Magnetization curves of an Ising model on the Cairo pentagonal lattice, with J₁, J₂ and J₅

The infinite Cairo pentagonal lattice has sites (0,0), (4,4) of type A and (1,−3), (−3,−1), (3,1), (−1,3) of type B, repeated with periods (8,0) and (0,8), with metric R² = x² + y². Each site has a spin σ = ±1, and H = Σ J σᵢσⱼ, counting each pair once, with couplings labelled by symmetry class.

class | R² | example | pairs per site
1 | 8 | (5,−1) to (3,1), B–B | 1/3
2 | 10 | (0,0) to (3,1), A–B | 4/3
5 | 32 | (0,0) to (4,4), A–A | 2/3

Bound the least energy per site E₀ at each magnetization M from 0 to 1, for (J₁, J₂, J₅) = (8, 1, 3), (3, 2, 1), (5, 3, −1), (5, 4, 1) and (−5, 2, 1).

With spatial averages M = ⟨σ⟩ and C = ⟨σᵢσⱼ⟩, the energy per site is E = (1/3)J₁C₁ + (4/3)J₂C₂ + (2/3)J₅C₅. An inequality that holds in every state of a small cluster can be averaged over all the cluster's symmetry images. That makes it a linear constraint on these moments in any configuration, periodic or not. Below, a, b, c, … are the values on a cluster's sites, in order, and brackets give the classes of their pairs. Coexisting domains of two structures attain the chord between their points (M, E). Kanamori's method proves a chord to be E₀ by writing E minus the chord as a sum of nonnegative terms. Overall M = (M_A + 2M_B)/3.

For (8, 1, 3), E = (8/3)C₁ + (4/3)C₂ + 2C₅. A search of periodic cells suggests these structures, with moments (M_A, M_B, C₁, C₂, C₅):
I: σ = −1 only where x ≡ 4, 5, 7 mod 8 (6-site cell); (0, 0, −1, 0, −1); M = 0, E = −14/3
II: σ = −1 only where x ≡ 4 mod 8 (6-site cell); (0, 1, 1, 0, −1); M = 2/3, E = 2/3
III: σ = +1 everywhere; (1, 1, 1, 1, 1); M = 1, E = 6

On the pair a (0,0), b (4,4) [types AA; in class 5], L₁ = ⟨(1−a)(1−b)⟩ = 1 − 2M_A + C₅ ≥ 0.
On (5,−1), (3,1) [types BB; in class 1], L₂ = ⟨(1−a)(1−b)⟩ = 1 − 2M_B + C₁ ≥ 0.
On the triangle a (0,0), b (3,1), c (4,4) [types ABA; ab, bc in class 2; ac in 5], ⟨(a+b+c)²⟩ = 3 + 4C₂ + 2C₅ ≥ 1, as the sum is odd, so L₃ = 1 + 2C₂ + C₅ ≥ 0.
Chord I–II is exact, as E − (8M − 14/3) = (4/3)L₁ + (8/3)L₂ + (2/3)L₃ ≥ 0.
On (0,0), (3,1) [types AB; in class 2], L₄ = ⟨(1−a)(1−b)⟩ = 1 − M_A − M_B + C₂ ≥ 0.
Chord II–III is exact, as E − (16M − 10) = 2L₁ + (8/3)L₂ + (4/3)L₄ + 4(1 − M_B) ≥ 0.

So in a field, with energy E − hM, M = 0 for 0 < h < 8, M = 2/3 for 8 < h < 16 and M = 1 for h > 16. A linear program at fixed M also bounds E₀, starting from the range that the one-site moments leave each term alone (Fréchet's inequalities). The table gives its bound at the M of I and II as larger clusters are admitted, and the worst gap there, relative to the 14/3 by which I beats a random arrangement with the same M, which has E = 0.

M | 0 | 2/3 | gap
each term alone (Fréchet) | −6 | 2/3 | 29%
plus L on ≤ 3 sites | −14/3 | 2/3 | 0

For (3, 2, 1), E = C₁ + (8/3)C₂ + (2/3)C₅. The candidates are:
IV: σ = +1 only at (1,−3), (5,−1), (−5,1), (−1,3), (4,4), with periods (8,8), (8,−8) (12-site cell); (−1/2, 0, −1, −1/2, 0); M = −1/6, E = −7/3
V: σ = −1 only at (1,−3), (5,−1), (−5,1), (−1,3), (4,4), with periods (8,8), (8,−8) (12-site cell); (1/2, 0, −1, −1/2, 0); M = 1/6, E = −7/3
II: M = 2/3, E = 1/3
III: M = 1, E = 13/3

On a (4,4), b (0,0), c (−1,3), d (1,5) [types AABB; cd in 1; bc, da in 2; ab in 5], one of a = b, b ≠ c, c ≠ d, d ≠ a must fail. Their failure rates obey (1 − C₅)/2 + 2(1 + C₂)/2 + (1 + C₁)/2 ≥ 1, or L₅ = 2 + C₁ + 2C₂ − C₅ ≥ 0.
Chord IV–V is exact, as E + 7/3 = L₃ + (1/3)L₅ + (2/3)(1 + C₁) ≥ 0.
Chord V–II is exact, as E − ((16/3)M − 29/9) = (1/9)L₁ + L₂ + (5/9)L₃ + (14/9)L₄ ≥ 0.
Chord II–III is exact, as E − (12M − 23/3) = (2/3)L₁ + L₂ + (8/3)L₄ + (10/3)(1 − M_B) ≥ 0.
So M = 1/6 for 0 < h < 16/3, M = 2/3 for 16/3 < h < 12 and M = 1 for h > 12. At M = 1/6 the linear program's bound, with Fréchet's inequalities always kept, drops from −7/3 to −19/6 without L₃. No other single L matters there.

For (5, 3, −1), E = (5/3)C₁ + 4C₂ − (2/3)C₅. The candidates are:
IV: M = −1/6, E = −11/3
V: M = 1/6, E = −11/3
VI: σ = −1 on type A and σ = +1 on type B; (−1, 1, 1, −1, 1); M = 1/3, E = −3
III: M = 1, E = 5

Chord IV–V is exact, as E + 11/3 = (2/3)L₃ + (4/3)L₅ + (1/3)(1 + C₁) ≥ 0.
Chord V–VI is exact, as E − (4M − 13/3) = (2/3)L₂ + (1/3)L₃ + (4/3)L₄ + L₅ ≥ 0.
Chord VI–III is exact, as E − (12M − 7) = (5/3)L₂ + 4L₄ + (2/3)(1 − M_B) + (2/3)(1 − C₅) ≥ 0.
So M = 1/6 for 0 < h < 4, M = 1/3 for 4 < h < 12 and M = 1 for h > 12. At M = 1/6 the linear program's bound drops from −11/3 to −4 without L₃ and −14/3 without L₅. No other single L matters there.

For (5, 4, 1), E = (5/3)C₁ + (16/3)C₂ + (2/3)C₅. The candidates are:
IV: M = −1/6, E = −13/3
V: M = 1/6, E = −13/3
VI: M = 1/3, E = −3
II: M = 2/3, E = 1
III: M = 1, E = 23/3

Chord IV–V is exact, as E + 13/3 = (5/3)L₃ + L₅ + (2/3)(1 + C₁) ≥ 0.
Chord V–VI is exact, as E − (8M − 17/3) = (4/3)L₂ + L₃ + (8/3)L₄ + (1/3)L₅ ≥ 0.
Chord VI–II is exact, as E − (12M − 7) = (5/3)L₂ + (2/3)L₃ + 4L₄ + (2/3)(1 − M_B) ≥ 0.
Chord II–III is exact, as E − (20M − 37/3) = (2/3)L₁ + (5/3)L₂ + (16/3)L₄ + (14/3)(1 − M_B) ≥ 0.
So M = 1/6 for 0 < h < 8, M = 1/3 for 8 < h < 12, M = 2/3 for 12 < h < 20 and M = 1 for h > 20. At M = 1/6 the linear program's bound drops from −13/3 to −11/2 without L₃ and −14/3 without L₅. No other single L matters there.

For (−5, 2, 1), E = −(5/3)C₁ + (8/3)C₂ + (2/3)C₅. The candidates are:
VII: σ = +1 on type A and σ = −1 on type B; (1, −1, 1, −1, 1); M = −1/3, E = −11/3
VI: M = 1/3, E = −11/3
II: M = 2/3, E = −7/3
III: M = 1, E = 5/3

Chord VII–VI is exact, as E + 11/3 = (2/3)L₃ + (5/3)(1 − C₁) + (4/3)(1 + C₂) ≥ 0.
Chord VI–II is exact, as E − (4M − 5) = (2/3)L₃ + (4/3)L₄ + (4/3)(1 − M_B) + (5/3)(1 − C₁) ≥ 0.
Chord II–III is exact, as E − (12M − 31/3) = (2/3)L₁ + (8/3)L₄ + (16/3)(1 − M_B) + (5/3)(1 − C₁) ≥ 0.
So M = 1/3 for 0 < h < 4, M = 2/3 for 4 < h < 12 and M = 1 for h > 12.

The searches whose results were kept took under 0.01 s, with candidate clusters and inequalities already listed.